Choosing N-representability conditions beyond P, Q and G: the valence electrons of GaS at 2.60 Å

GaS, with its nuclei 2.60 Å apart along z. We keep 9 electrons in 8 localized ROHF/def2-TZVP orbitals of the doublet, and freeze the other 38. Filled in the mean field: 1 = s(S), 2 = s(Ga), 3 = px(S), 4 = py(S). Half filled: 5 = σ(Ga–S). Empty: 6 = px(Ga), 7 = py(Ga), 8 = σ*(Ga–S).

H = Σ h_pq E_pq + ½ Σ (pq|rs)(E_pq E_rs − δ_qr E_ps), where E_pq = a_p†a_q + b_p†b_q, and a and b annihilate up and down electrons. Our bounds are for this finite model, defined by these rounded integrals, with h_pq = h_qp, (pq|rs) = (qp|rs) = (rs|pq) and all others zero. Repulsion integrals under 10 were replaced by their mean field. All energies are in millihartree.
h11 = −3696, h22 = −2316, h33 = −3034, h44 = −3034, h55 = −2972, h66 = −1949, h77 = −1949, h88 = −2229, h12 = −60, h15 = −69, h18 = 248, h25 = −369, h28 = −174, h36 = 253, h47 = 253, h58 = 390
(11|11) = 511, (11|22) = 202, (11|33) = 444, (11|44) = 444, (11|55) = 418, (11|66) = 203, (11|77) = 203, (11|88) = 280, (22|22) = 371, (22|33) = 199, (22|44) = 199, (22|55) = 238, (22|66) = 318, (22|77) = 318, (22|88) = 306, (33|33) = 425, (33|44) = 381, (33|55) = 360, (33|66) = 204, (33|77) = 197, (33|88) = 258, (44|44) = 425, (44|55) = 360, (44|66) = 197, (44|77) = 204, (44|88) = 258, (55|55) = 390, (55|66) = 221, (55|77) = 221, (55|88) = 286, (66|66) = 307, (66|77) = 273, (66|88) = 268, (77|77) = 307, (77|88) = 268, (88|88) = 303
(13|13) = 93, (14|14) = 93, (15|15) = 89, (18|18) = 29, (25|25) = 37, (26|26) = 64, (27|27) = 64, (28|28) = 50, (34|34) = 22, (35|35) = 21, (36|36) = 23, (45|45) = 21, (47|47) = 23, (58|58) = 59, (67|67) = 17, (68|68) = 17, (78|78) = 17
(11|15) = −13, (11|18) = −52, (11|25) = 69, (11|28) = 19, (11|36) = −65, (11|47) = −65, (11|58) = −100, (22|15) = 42, (22|25) = −25, (22|28) = 15, (22|36) = 27, (22|47) = 27, (22|58) = 51, (33|18) = −42, (33|25) = 56, (33|28) = 22, (33|36) = −57, (33|47) = −48, (33|58) = −74, (44|18) = −42, (44|25) = 56, (44|28) = 22, (44|36) = −48, (44|47) = −57, (44|58) = −74, (55|18) = −28, (55|25) = 53, (55|28) = 18, (55|36) = −36, (55|47) = −36, (55|58) = −66, (66|15) = 29, (66|25) = −16, (66|28) = 18, (66|36) = 23, (66|47) = 18, (66|58) = 32, (77|15) = 29, (77|25) = −16, (77|28) = 18, (77|36) = 18, (77|47) = 23, (77|58) = 32, (88|12) = 10, (88|15) = 39, (88|18) = −18, (88|25) = 10, (88|28) = 21, (88|58) = 10
(12|15) = 19, (12|28) = 10, (13|16) = −24, (13|26) = 11, (13|38) = −10, (13|68) = 10, (14|17) = −24, (14|27) = 11, (14|48) = −10, (14|78) = 10, (15|18) = −33, (15|28) = 12, (15|36) = 15, (15|47) = 15, (15|58) = 20, (18|25) = −11, (18|58) = 17, (23|26) = 14, (24|27) = 14, (25|28) = 27, (25|36) = −14, (25|47) = −14, (25|58) = −30, (26|56) = −12, (26|68) = 11, (27|57) = −12, (27|78) = 11, (36|47) = 18, (36|58) = 28, (47|58) = 28

How cheaply can we bound the energy E of the lowest doublet to within 1? The variational 2-RDM (two-electron reduced density matrix) lower bound, or bootstrap, is a semidefinite program. Its unknowns are the one- and two-body moments (expectation values), and it minimizes ⟨H⟩ under conditions that the true state meets. The moments that it finds, the minimizer, need not be those of any state. They can be taken real, and averaged over spin rotations and the changes of orbitals' signs that leave H unchanged. For an open shell, averaging over rotations makes the program smaller but the bound weaker. We start with the sum rules ⟨N⟩ = 9, ⟨E_pq N⟩ = 9⟨E_pq⟩ and ⟨S²⟩ = ¾, and with ⟨O†O⟩ ≥ 0 for every O that removes two electrons (the P condition), adds two (Q) or moves one (G). At each step we try further conditions, going on to larger ones, up to a limit, if none gains much. We shortlist them by their results, and from that list keep the cheapest that meets the target, or else the cheapest that gains at least half as much as the best.

For orbital 1, say, α1 = a1†a1, β1 = b1†b1, α1′ = 1 − α1, n1 = E11, m1 = 2 − n1, S1 is its spin, and z1, s1 and d1 project on zero, single and double occupation. A configuration lists the number of electrons in each orbital. The upper bound comes from a trial state, here an equal mixture of the two degenerate lowest doublet eigenvectors, at −15809.75. Its main configurations, with their weights rounded down, are 22212000 47.5%, 22122000 47.5%, 20122200 0.46%, 20212020 0.46%, 20212200 0.44%, 20122020 0.44%. Numbers are computed in floating point unless they are called proved. Proved bounds are rounded outwards. Unproved energies and gains can be off by 1 in their last digit, as we round them so that they add up. Working uses the printed numbers, an expectation value given without working uses the unrounded moments, and a 0 may be a small number rounded.

Step 1. P, Q and G give −15827.66, which leaves a gap of 17.91. We show a few of the moments, rounded, in units of 10⁻³. We mostly pick ones that differ a lot from the trial state's, or that a test below depends on.
moment | meaning | trial state | minimizer
d8 | σ*(Ga–S) doubly occupied | 11 | 20
m2 | holes in s(Ga) | 48 | 89
m5 | holes in σ(Ga–S) | 31 | 194
S3·S6 | spin correlation of px(S) and px(Ga) | −4 | −24
S5·S8 | spin correlation of σ(Ga–S) and σ*(Ga–S) | −8 | −20
E85 | an electron from σ(Ga–S) to σ*(Ga–S) | −7 | −31
E63E74 | electrons from px(S) to px(Ga) and from py(S) to py(Ga) | −41 | −188
Against the trial state, the minimizer changes the terms of H that move no electrons by +30.0. Among the others, it saves most on moving an electron from σ(Ga–S) to σ*(Ga–S) (−5.4), then two electrons from px(S) and py(S) to px(Ga) and py(Ga) (−5.3), then two electrons from px(S) and σ(Ga–S) to px(Ga) and σ*(Ga–S) (−5.1).

Erdahl's T1 condition is ⟨O†O + OO†⟩ ≥ 0 for any sum O of products of three annihilators. The three-body terms cancel. T2 is like T1, but for products of a creator followed by two annihilators. The negative eigenvalues of the whole T1 matrix, over spin orbitals, add up to −704 in those units, with most weight on products of the orbitals 258 (11%), 236 (6%), 247 (6%) and 256 (5%). Those of T2 add up to −2328, led by 6†36 (3%), 7†47 (3%), 6†47 (3%) and 7†36 (3%).

To find the numbered tests, we scan thousands of simple inequalities at the minimizer, and pick a few that it breaks, favouring short ones with a large estimated gain.

(1) W = S5·S8 − S7·S8 vanishes unless σ*(Ga–S) has an unpaired electron. If only orbital 5 has one too, W ≥ −¾, and if only 7 has, W ≥ −¼. If both have, W is 0 in the quartet and ±½√3 in the doublets. So, rounding down, W ≥ −⅞ s8.
⟨⅞ s8 + S5·S8 − S7·S8⟩ = ⅞(12) + (−20) − 5 = −14.5, which is impossible. The trial state gives 1.7.

(2) An odd number of electrons in σ(Ga–S) leaves a net spin. With Y = m5 − 1 and T = S5 + 2 S8, Y + 2Tz is odd, so its square is at least 1, and averaging over rotations gives 3Y² + 4T² ≥ 3.
⟨Y²⟩ = ⟨1 − m5 + 2 z5⟩ = 1000 − 194 + 2(10) = 826
⟨T²⟩ = ⟨¾ s5 + 3 s8 + 4 S5·S8⟩ = ¾(174) + 3(12) + 4(−20) = 86.5
⟨3Y² + 4T² − 3⟩ = 3(826) + 4(86.5) − 3000 = −176, which is impossible. The trial state gives 7.9.

T2′ extends T2 by letting each of its two squares add its own single annihilators, on any of the same orbitals, to O. Braces limit O to some orbitals. Three sets in braces give the orbitals for each of O's three factors. Doublet or quartet limits O to that spin. We can ask that a few orbitals have a positive reduced density matrix, with only the electron numbers and spins that the other orbitals can complete. Its higher moments are new unknowns, shared with any other condition on those orbitals.
A condition's cost is its number of Lagrange multipliers: one for an equation or inequality, and r(r + 1)/2 for each spin block with r rows, which makes 6304 for P, Q and G. Its least eigenvalue is that of its matrix at the current minimizer, in the moments' units, with a row for each distinct product of operators. Its gain is the rise in the bound when we add it and solve again. A density matrix has a row for each allowed state. Higher moments are chosen to make the least eigenvalue as large as possible, even where kept conditions share them.
To search for good orbitals for a type of condition, we estimate the gains of many choices, solve with up to three of the most promising, and list the best. Other candidates may just take the orbitals of a numbered test. In all we solve with 13 conditions, and list 9.
condition | cost | least eigenvalue | gain
(2) alone | 1 | – | 0.40
density matrix of {5,8} | 15 | −1.9 | 0.60
density matrix of {5,7,8} | 105 | −0.71 | 1.00
T1 on {1,2,5,8} | 220 | −13 | 1.17
(1) for every choice of orbitals | 336 | – | 1.75
T2′ on {2,5,8} | 606 | −9.6 | 1.27
density matrix of {3,4,6,7} | 944 | −0.37 | 3.38
quartet T2 on {6,7,8}†{3,5,6,7,8}{4,5,6,7,8} | 1035 | −12 | 2.81
T2 on {2,6,8}†{5,8}{2,3,5,6} | 1266 | −13 | 1.64
We keep (1) for every choice of orbitals, and the gap falls to 16.16.

Step 2.
moment | meaning | trial state | minimizer
m2 | holes in s(Ga) | 48 | 87
m5 | holes in σ(Ga–S) | 31 | 189
m2n8 | holes in s(Ga) times electrons in σ*(Ga–S) | 12 | 78
m5n8 | holes in σ(Ga–S) times electrons in σ*(Ga–S) | 43 | 87
E85 | an electron from σ(Ga–S) to σ*(Ga–S) | −7 | −29

The negative eigenvalues of T1 add up to −700, led by 258 (10%), 267 (5%), 236 (5%) and 247 (5%). Those of T2 add up to −2124, led by 6†47 (3%), 7†36 (3%), 2†25 (3%) and 2†26 (2%).

(3) X = m1 + m5 − n8, or 4 less the electrons in s(S), σ(Ga–S) and σ*(Ga–S), takes integer values, so X² ≥ X.
⟨X⟩ = ⟨m1 + m5 − n8⟩ = 9 + 189 − 54 = 144
⟨X²⟩ = ⟨m1 + m5 + n8 + 2 z1 + 2 z5 + 2 d8 + 2 m1m5 − 2 m1n8 − 2 m5n8⟩ = 9 + 189 + 54 + 2(4) + 2(10) + 2(19) + 2(2) − 2(15) − 2(87) = 118
⟨½X(X − 1)⟩ = ½(118) − ½(144) = −13, which is impossible. The trial state gives 8.5. Mixing in 13/21.5 ≈ 60% of the trial state would repair it, so alone it can close at most that much of the gap.

(4) An odd number of electrons in s(Ga), σ(Ga–S) and σ*(Ga–S) leaves a net spin. With Y = m2 + m5 − n8 − 1 and T = S2 + S5 + S8, Y + 2Tz is odd, so 3Y² + 4T² ≥ 3.
⟨Y²⟩ = ⟨1 − m2 − m5 + 3 n8 + 2 z2 + 2 z5 + 2 d8 + 2 m2m5 − 2 m2n8 − 2 m5n8⟩ = 1000 − 87 − 189 + 3(54) + 2(36) + 2(10) + 2(19) + 2(47) − 2(78) − 2(87) = 780
⟨T²⟩ = ⟨¾ s2 + ¾ s5 + ¾ s8 + 2 S2·S5 + 2 S2·S8 + 2 S5·S8⟩ = ¾(16) + ¾(168) + ¾(17) + 2(−8) + 2(2) + 2(−13) ≈ 113
⟨3Y² + 4T² − 3⟩ = 3(780) + 4(113) − 3000 = −208, which is impossible. The trial state gives 19.5.

We solve with 14 conditions, and list 10.
condition | cost | least eigenvalue | gain
(3) alone | 1 | – | 0.19
(3) for every choice of orbitals | 56 | – | 0.20
(4) for every choice of orbitals | 56 | – | 0.77
density matrix of {2,5,8} | 105 | −1.2 | 1.98
T2′ on {2,5,8} | 606 | −9.8 | 0.78
T2 on {3,4,6,7}†{3,4}{6,7} | 664 | −13 | 1.01
T1 on {2,3,5,6,8} | 875 | −17 | 1.43
density matrix of {1,2,5,8} | 944 | −0.33 | 3.88
density matrix of {3,4,6,7} | 944 | −0.40 | 2.69
quartet T2 on {6,7,8}†{3,5,6,7,8}{4,5,6,7,8} | 1035 | −11 | 1.07
We keep the density matrix of {2,5,8}, and the gap falls to 14.18.

Step 3.
moment | meaning | trial state | minimizer
m5 | holes in σ(Ga–S) | 31 | 141
n6 | electrons in px(Ga) | 32 | 64
m2n6 | holes in s(Ga) times electrons in px(Ga) | 42 | 95
m3n6 | holes in px(S) times electrons in px(Ga) | 25 | 88
E63E74 | electrons from px(S) to px(Ga) and from py(S) to py(Ga) | −41 | −183

The negative eigenvalues of T1 add up to −443, led by 267 (7%), 236 (6%), 247 (6%) and 336 (5%). Those of T2 add up to −1458, led by 6†47 (4%), 7†36 (4%), 3†27 (3%) and 4†26 (3%).

(5) This tests the amplitude for moving a pair from s(Ga) to py(Ga) with the T1 operators u = a3b3a6, v = a2b2a6, w = a6a7b7 and x = a6a8b8, writing (u,v) for ⟨u†v + vu†⟩.
(u,u) = ⟨α3β3α6 + α3′β3′α6′⟩ = ⟨½ n6 + z3 − ½ m3n6⟩ = ½(64) + 6 − ½(88) = −6, which is already impossible
(v,v) = ⟨α2β2α6 + α2′β2′α6′⟩ = ⟨½ n6 + z2 − ½ m2n6⟩ = ½(64) + 32 − ½(95) = 16.5
(w,w) = ⟨α6α7β7 + α6′α7′β7′⟩ = ⟨1 − ½ n6 − n7 + d7 + ½ n6n7⟩ = 1000 − ½(64) − 64 + 22 + ½(46) = 949
(x,x) = ⟨α6α8β8 + α6′α8′β8′⟩ = ⟨1 − ½ n6 − n8 + d8 + ½ n6n8⟩ = 1000 − ½(64) − 52 + 15 + ½(22) = 942
(u,v) = ⟨a3†b3†b2a2⟩ = ⟨½ E32²⟩ = ½(9) = 4.5
(u,w) = ⟨a7†b7†b3a3⟩ = ⟨½ E73²⟩ = ½(21) = 10.5
(u,x) = ⟨a8†b8†b3a3⟩ = ⟨½ E83²⟩ = ½(26) = 13
(v,w) = ⟨a7†b7†b2a2⟩ = ⟨½ E72²⟩ = ½(−225) = −112.5
(v,x) = ⟨a8†b8†b2a2⟩ = ⟨½ E82²⟩ = ½(−137) = −68.5
(w,x) = ⟨a8†b8†b7a7⟩ = ⟨½ E87²⟩ = ½(14) = 7
For O = 13u − 9v − w − x, (O,O) = 169(−6) + 81(16.5) + 949 + 942 − 234(4.5) − 26(10.5) − 26(13) + 18(−112.5) + 18(−68.5) + 2(7) = −2694.5, which is impossible. The trial state gives 1678.

We solve with 25 conditions, and list 12. From a long list like this one we also drop some at random, but never the best of all.
condition | cost | least eigenvalue | gain
(5) with any coefficients | 10 | −11 | 0.28
T1 on {6}{2,3,7,8}{2,3,7,8} | 157 | −11 | 0.29
T2′ on {3,6,7} | 606 | −8.9 | 0.39
density matrix of {3,4,6,7} | 944 | −0.40 | 2.62
density matrix of {1,2,5,8} | 944 | −0.10 | 1.90
T2 on {3,4,6,7}†{3,6}{3,4,7} | 1200 | −11 | 1.12
T1 on {2,3,4,6,7,8} | 2695 | −14 | 1.81
T1 on {2,3,7}{3,4,6,7,8}{2,3,5,6,7,8} | 4151 | −13 | 1.93
T1 on {2,3,4,5,6,7,8} | 6958 | −15 | 2.87
T2′ on {2,5,6,7,8} | 10455 | −11 | 2.04
all of T1 | 15792 | −16 | 4.14
T2′ on {1,2,3,4,5,6,7,8}†{3,4,6,7}{2,3,4,6,7} | 24976 | −20 | 2.83
We keep the density matrix of {3,4,6,7}, and the gap falls to 11.56.

Step 4. The unit is now 10⁻⁴.
moment | meaning | trial state | minimizer
m5 | holes in σ(Ga–S) | 308 | 1866
n6 | electrons in px(Ga) | 322 | 602
n7 | electrons in py(Ga) | 322 | 602
E63E85 | electrons from px(S) to px(Ga) and from σ(Ga–S) to σ*(Ga–S) | −1162 | −1857
E74E85 | electrons from py(S) to py(Ga) and from σ(Ga–S) to σ*(Ga–S) | −1162 | −1857
Against the trial state, the minimizer changes the terms of H that move no electrons by +21.8. Among the others, it saves most on moving two electrons from px(S) and σ(Ga–S) to px(Ga) and σ*(Ga–S) (−3.9), then two electrons from py(S) and σ(Ga–S) to py(Ga) and σ*(Ga–S) (−3.9), then an electron from s(Ga) to σ(Ga–S) (−3.2).

The negative eigenvalues of T1 add up to −2295, led by 267 (15%), 258 (9%), 228 (4%) and 256 (4%). Those of T2 add up to −7830, led by 2†26 (3%), 2†27 (3%), 2†28 (3%) and 2†25 (2%).

We solve with 7 conditions, and list 6.
condition | cost | least eigenvalue | gain
density matrix of {1,2,5,8} | 944 | −1.1 | 1.93
T2′ on {2,5,6,7,8} | 10455 | −111 | 1.88
all of T1 | 15792 | −109 | 2.71
quartet T2 | 25200 | −63 | 2.25
T2′ on {1,2,5,6,7,8} | 30201 | −164 | 3.49
T2 on {1,2,5,6,7,8}†{2,5,6,7,8}{1,2,3,4,5,6,7,8} | 65940 | −101 | 3.17
We keep the density matrix of {1,2,5,8}, and the gap falls to 9.63.

Step 5.
moment | meaning | trial state | minimizer
m5 | holes in σ(Ga–S) | 308 | 1135
m2n6 | holes in s(Ga) times electrons in px(Ga) | 421 | 740
m2n7 | holes in s(Ga) times electrons in py(Ga) | 421 | 740
m2n8 | holes in s(Ga) times electrons in σ*(Ga–S) | 117 | 517
E83E65 | electrons from px(S) to σ*(Ga–S) and from σ(Ga–S) to px(Ga) | 620 | 1385

The negative eigenvalues of T1 add up to −1619, led by 267 (13%), 258 (7%), 256 (6%) and 257 (6%). Those of T2 add up to −5085, led by 2†26 (4%), 2†27 (4%), 2†25 (3%) and 2†28 (3%).

(6) An odd number of electrons in s(Ga), px(Ga), py(Ga) and σ*(Ga–S) leaves a net spin. With Y = m2 − n6 − n7 − n8 + 1 and T = S2 − S6 − S7 + S8, Y + 2Tz is odd, so 3Y² + 4T² ≥ 3.
⟨Y²⟩ = ⟨1 + 3 m2 − n6 − n7 − n8 + 2 z2 + 2 d6 + 2 d7 + 2 d8 − 2 m2n6 − 2 m2n7 − 2 m2n8 + 2 n6n7 + 2 n6n8 + 2 n7n8⟩ = 9395
⟨T²⟩ = ⟨¾ s2 + ¾ s6 + ¾ s7 + ¾ s8 − 2 S2·S6 − 2 S2·S7 + 2 S2·S8 + 2 S6·S7 − 2 S6·S8 − 2 S7·S8⟩ = 222
⟨3Y² + 4T² − 3⟩ = 3(9395) + 4(222) − 30000 = −927, which is impossible. The trial state gives 971.

(7) This tests the spins and occupations of s(Ga), px(Ga) and py(Ga) with the T1 operators u = a2a6b7 and v = b2a6a7.
(u,u) = ⟨α2α6β7 + α2′α6′β7′⟩ = ⟨½ m2 − ¼ m2n6 − ¼ m2n7 + ¼ n6n7 + ⅓ S2·S6 − ⅓ S2·S7 − ⅓ S6·S7⟩ = ½(670) − ¼(740) − ¼(740) + ¼(138) + ⅓(27) − ⅓(27) − ⅓(13) ≈ −4.8, which is already impossible
(v,v) = ⟨β2α6α7 + β2′α6′α7′⟩ = ⟨½ m2 − ¼ m2n6 − ¼ m2n7 + ¼ n6n7 − ⅓ S2·S6 − ⅓ S2·S7 + ⅓ S6·S7⟩ = ½(670) − ¼(740) − ¼(740) + ¼(138) − ⅓(27) − ⅓(27) + ⅓(13) ≈ −14.2, which is already impossible
(u,v) = ⟨−a2†b7†b2a7⟩ = ⟨⅔ S2·S7⟩ = ⅔(27) = 18
For O = u − v, (O,O) = −4.8 + (−14.2) − 2(18) = −55, which is impossible. The trial state gives 70.

The Brillouin conditions are ⟨[H, E_pq]⟩ = 0, which holds in any eigenstate.
We solve with 6 conditions, and list 5.
condition | cost | least eigenvalue | gain
Brillouin conditions | 28 | – | 0.00
T1 on {2,6,7} | 37 | −32 | 0.11
density matrix of {2,6,7,8} | 944 | −1.4 | 1.30
quartet T2 on {1,2,5,6,7,8}†{1,3,4,5,6,7,8}{2,3,4,5,6,7,8} | 14196 | −47 | 0.89
T2′ on {1,2,5,6,7,8} | 30201 | −116 | 2.10
We keep the density matrix of {2,6,7,8}, and the gap falls to 8.33.

Step 6.
moment | meaning | trial state | minimizer
m5 | holes in σ(Ga–S) | 308 | 1351
S3·S5 | spin correlation of px(S) and σ(Ga–S) | 3 | 83
S4·S5 | spin correlation of py(S) and σ(Ga–S) | 3 | 83
E52 | an electron from s(Ga) to σ(Ga–S) | 162 | 412
E63E85 | electrons from px(S) to px(Ga) and from σ(Ga–S) to σ*(Ga–S) | −1162 | −1689

The negative eigenvalues of T2 add up to −2381, led by 6†36 (4%), 7†47 (4%), 2†26 (4%) and 2†27 (4%).

We solve with 5 conditions, and list 4.
condition | cost | least eigenvalue | gain
density matrix of {2,5,6,7} | 944 | −0.32 | 0.41
T2′ on {2,5,6,7,8} | 10455 | −41 | 0.40
quartet T2 | 25200 | −32 | 0.75
T2′ on {1,2,5,6,7,8} | 30201 | −56 | 0.88
We keep quartet T2, and the gap falls to 7.58.

Step 7.
moment | meaning | trial state | minimizer
m5 | holes in σ(Ga–S) | 308 | 1243
S3·S6 | spin correlation of px(S) and px(Ga) | −37 | −117
S4·S7 | spin correlation of py(S) and py(Ga) | −37 | −117
E63E85 | electrons from px(S) to px(Ga) and from σ(Ga–S) to σ*(Ga–S) | −1162 | −1687
E74E85 | electrons from py(S) to py(Ga) and from σ(Ga–S) to σ*(Ga–S) | −1162 | −1687
Against the trial state, the minimizer changes the terms of H that move no electrons by +16.2. Among the others, it saves most on moving two electrons from px(S) and σ(Ga–S) to px(Ga) and σ*(Ga–S) (−2.9), then two electrons from py(S) and σ(Ga–S) to py(Ga) and σ*(Ga–S) (−2.9), then an electron from s(Ga) to σ(Ga–S) (−2.9).

The negative eigenvalues of T1 add up to −396, led by 256 (11%), 257 (11%), 226 (6%) and 227 (6%). Those of T2 add up to −766, led by 2†25 (5%), 6†56 (5%), 7†57 (5%) and 2†28 (4%).

condition | cost | least eigenvalue | gain
all of T1 | 15792 | −32 | 0.51
T2′ on {1,2,5,6,7,8} | 30201 | −44 | 0.51
T2′ on {3,4,5,6,7,8} | 30201 | −17 | 1.08
T2 on {1,2,4,5,6,7,8}†{1,2,5,6,7,8}{1,2,4,5,6,7,8} | 67494 | −29 | 0.28
We keep T2′ on {3,4,5,6,7,8}, and the gap falls to 6.50.

In one more step we solve with 3 conditions, but the one that we would keep narrows the gap by only 4%. We stop without it.

These seven additions cost 58674, and fall short of the target. Leaving out each addition in turn would lose 0.00, 0.00, 0.29, 0.93, 0.11, 0.70 and 1.08. For comparison, P, Q and G would leave 10.99 with all of T1 at a cost of 15792, or 1.90 with all of T2′ at a cost of 164856.

For the member of the multiplet with Sz = S, which S₊ annihilates, instead of the average over rotations, P, Q and G alone would cost 18200 and leave an energy gap of 11.66.

For the conditions that we kept, the Lagrange multipliers write H as a constant plus terms with nonnegative expectation values (a sum-of-squares certificate, too long to print). Rounding them and the trial state, checking in exact arithmetic and rounding the result outwards proves −15816.25 ≤ E ≤ −15809.75.
Evaluating the certificate in the trial state shows where the remaining gap is, rounded so as to add up: 0.22 in P, 0.97 in Q, 2.42 in G, 0.37 in the density matrix of {3,4,6,7}, 0.29 in the density matrix of {1,2,5,8}, 0.17 in the density matrix of {2,6,7,8}, 0.81 in quartet T2 and 1.25 in T2′ on {3,4,5,6,7,8}. The other conditions have under 0.01 each.